6 to 80 fermions held together by a Coulomb-plus-linear potential

N identical fermions move in the three-dimensional continuum at zero total momentum, with H = Σpᵢ²/2m + Σv(rᵢⱼ) over all pairs and v(r) = r − 2/r. Units are ħ = m = 1. They have four spin states. Bound the bottom E of the spectrum when these hold 2 + 2 + 1 + 1, 5 + 5 + 4 + 2, 9 + 5 + 2 + 1 or 35 + 22 + 15 + 8 particles.

Bounds are rounded outwards (lower ones down, upper ones up), with each boson energy in the summary rounded up. Gaps come from the printed numbers.

Pairs. At zero total momentum H is the sum over pairs of ap² + v with a = 2/N (Hall–Post), so an even pair is above that operator's lowest even level, and an odd pair above its lowest odd one. Even pairs outnumber odd ones by at most Σ(column − row) over the Young diagram whose columns are the spin populations.
Stars. H is also half the sum, over each choice of a central particle, of the others moving independently around it in ap² + v with a = 1/(N − 1) (Lévy-Leblond). They must fill its levels by Pauli's rule. Let Fₙ be the sum of the lowest n states; labels such as 1p count the levels within a partial wave. A spin state with n particles then contributes [(N − n)Fₙ + nFₙ₋₁]/2.
Upper bounds come from determinants of oscillator orbitals, the lowest being exp(−r²/2s), filled in the order x, y, z, xx, xy, xz, yy, …. With Q quanta, their internal kinetic energy is (Q + (3/2)(N − 1))/2s, and their potential energy is a sum of Talmi integrals Iₖ, the means of v in the densities r²ᵏ exp(−r²/2s). As v is concave in r², any tangent α + λr² lies above it, and that solvable problem bounds E from the same side (envelope theory).

N = 2 + 2 + 1 + 1. At a = 1/3 the even and odd levels are at least −2.523 and 0.521. The diagram gives 5, so at least 5 of the 15 pairs are odd, and E ≥ 10 × (−2.523) + 5 × 0.521 ≥ −22.63. At a = 1/5 the lowest states are at or above −4.706 (1s) and −0.385 (1p ×3), so E ≥ 4 F₂ + 7 F₁ = 4 × (−5.091) + 7 × (−4.706) ≥ −53.31. The determinant has Q = 2 and ⟨H⟩ = 4.75/s + (39/4)I₀ + (9/2)I₁ + (3/4)I₂. At s = 0.145, I₀, I₁, … ≈ −3.5830, −1.9836, −1.2628, so ⟨H⟩ ≈ 32.759 − 44.808 and E ≤ −12.04. The tangent at r = 0.872 has α ≈ −3.0044 and λ ≈ 2.0816, so E ≤ 15α + 9.5√(12λ) ≤ 2.42.

N = 5 + 5 + 4 + 2. At a = 1/8 the even and odd levels are at least −7.814 and −1.419. The diagram gives −8, so at least 64 of the 120 pairs are odd, and E ≥ 56 × (−7.814) + 64 × (−1.419) ≥ −528.4. At a = 1/15 the lowest states are at or above −14.901 (1s), −3.425 (1p ×3) and −3.359 (2s), so E ≥ 11 F₅ + 11 F₄ + 2 F₃ + 7 F₂ + F₁ = 11 × (−28.535) + 11 × (−25.176) + 2 × (−21.751) + 7 × (−18.326) + 1 × (−14.901) ≥ −777.6. The determinant has Q = 14 and ⟨H⟩ = 18.25/s + (2753/64)I₀ + (877/16)I₁ + (351/32)I₂ + (153/16)I₃ + (105/64)I₄. At s = 0.0537, I₀, I₁, … ≈ −6.516, −4.098, −3.081, −2.472, −2.047, so ⟨H⟩ ≈ 339.9 − 565.7 and E ≤ −225.8. The tangent at r = 0.62 has α ≈ −4.529 and λ ≈ 5.002, so E ≤ 120α + 36.5√(32λ) ≤ −81.6.

N = 9 + 5 + 2 + 1. At a = 2/17 the even and odd levels are at least −8.325 and −1.575. The diagram gives −35, so on average at least 85.5 of the 136 pairs are odd, and E ≥ 50.5 × (−8.325) + 85.5 × (−1.575) ≥ −556. At a = 1/16 the lowest states are at or above −15.907 (1s), −3.695 (1p ×3), −3.633 (2s) and −1.172 (1d ×5), so E ≥ 4 F₉ + 4.5 F₈ + 6 F₅ + 2.5 F₄ + 7.5 F₂ + 9 F₁ = 4 × (−35.313) + 4.5 × (−34.141) + 6 × (−30.625) + 2.5 × (−26.992) + 7.5 × (−19.602) + 9 × (−15.907) ≥ −837. The determinant has Q = 19 and ⟨H⟩ = 21.5/s + (587/16)I₀ + (287/4)I₁ − (17/4)I₂ + 29I₃ + (45/16)I₄. At s = 0.0621, I₀, I₁, … ≈ −6.0059, −3.7388, −2.7790, −2.2002, −1.7941, so ⟨H⟩ ≈ 346.2 − 545.6 and E ≤ −199. The tangent at r = 0.687 has α ≈ −4.023 and λ ≈ 3.812, so E ≤ 136α + 43√(34λ) ≤ −57.

N = 35 + 22 + 15 + 8. At a = 1/40 the even and odd levels are at least −39.97 and −9.88. The diagram gives −883, so on average at least 2021.5 of the 3160 pairs are odd, and E ≥ 1138.5 × (−39.97) + 2021.5 × (−9.88) ≥ −65479. At a = 1/79 the lowest states are at or above −78.99 (1s), −19.69 (1p ×3), −19.68 (2s), −8.65 (1d ×5), −8.63 (2p ×3), −8.61 (3s), −4.72 (1f ×7), −4.68 (2d ×5), −4.65 (3p ×3), −4.64 (4s) and −2.83 (1g ×9), so E ≥ 22.5 F₃₅ + 17.5 F₃₄ + 29 F₂₂ + 11 F₂₁ + 32.5 F₁₅ + 7.5 F₁₄ + 36 F₈ + 4 F₇ = 22.5 × (−324.67) + 17.5 × (−321.84) + 29 × (−273.21) + 11 × (−268.53) + 32.5 × (−240.21) + 7.5 × (−235.49) + 36 × (−183.69) + 4 × (−175.04) ≥ −40701. The determinant has Q = 199 and ⟨H⟩ = 158.75/s + ⟨V⟩. At s = 0.011, ⟨H⟩ ≈ 14431.82 − 27136.75 and E ≤ −12704. The tangent at r = 0.377 has α ≈ −7.769 and λ ≈ 19.99, so E ≤ 3160α + 317.5√(160λ) ≤ −6594.

Summary. The first bound puts every pair in the even level. The gap is between the best lower bound and the upper one, relative to the trial state's kinetic energy.
N | no Pauli rule | parity | stars | upper bound | gap
2 + 2 + 1 + 1 | −37.85 | −22.63 | −53.31 | −12.04 | 32% (parity)
5 + 5 + 4 + 2 | −937.7 | −528.4 | −777.6 | −225.8 | 89% (parity)
9 + 5 + 2 + 1 | −1133 | −556 | −837 | −199 | 103% (parity)
35 + 22 + 15 + 8 | −126306 | −65479 | −40701 | −12704 | 194% (stars)
Subtracting the energy of a Gaussian state of as many bosons proves that antisymmetry costs at least −22.63 + 31.00 = 8.37 for N = 6, −528.4 + 792.5 = 264.1 for N = 16, −556 + 957 = 401 for N = 17 and −40701 + 107173 = 66472 for N = 80.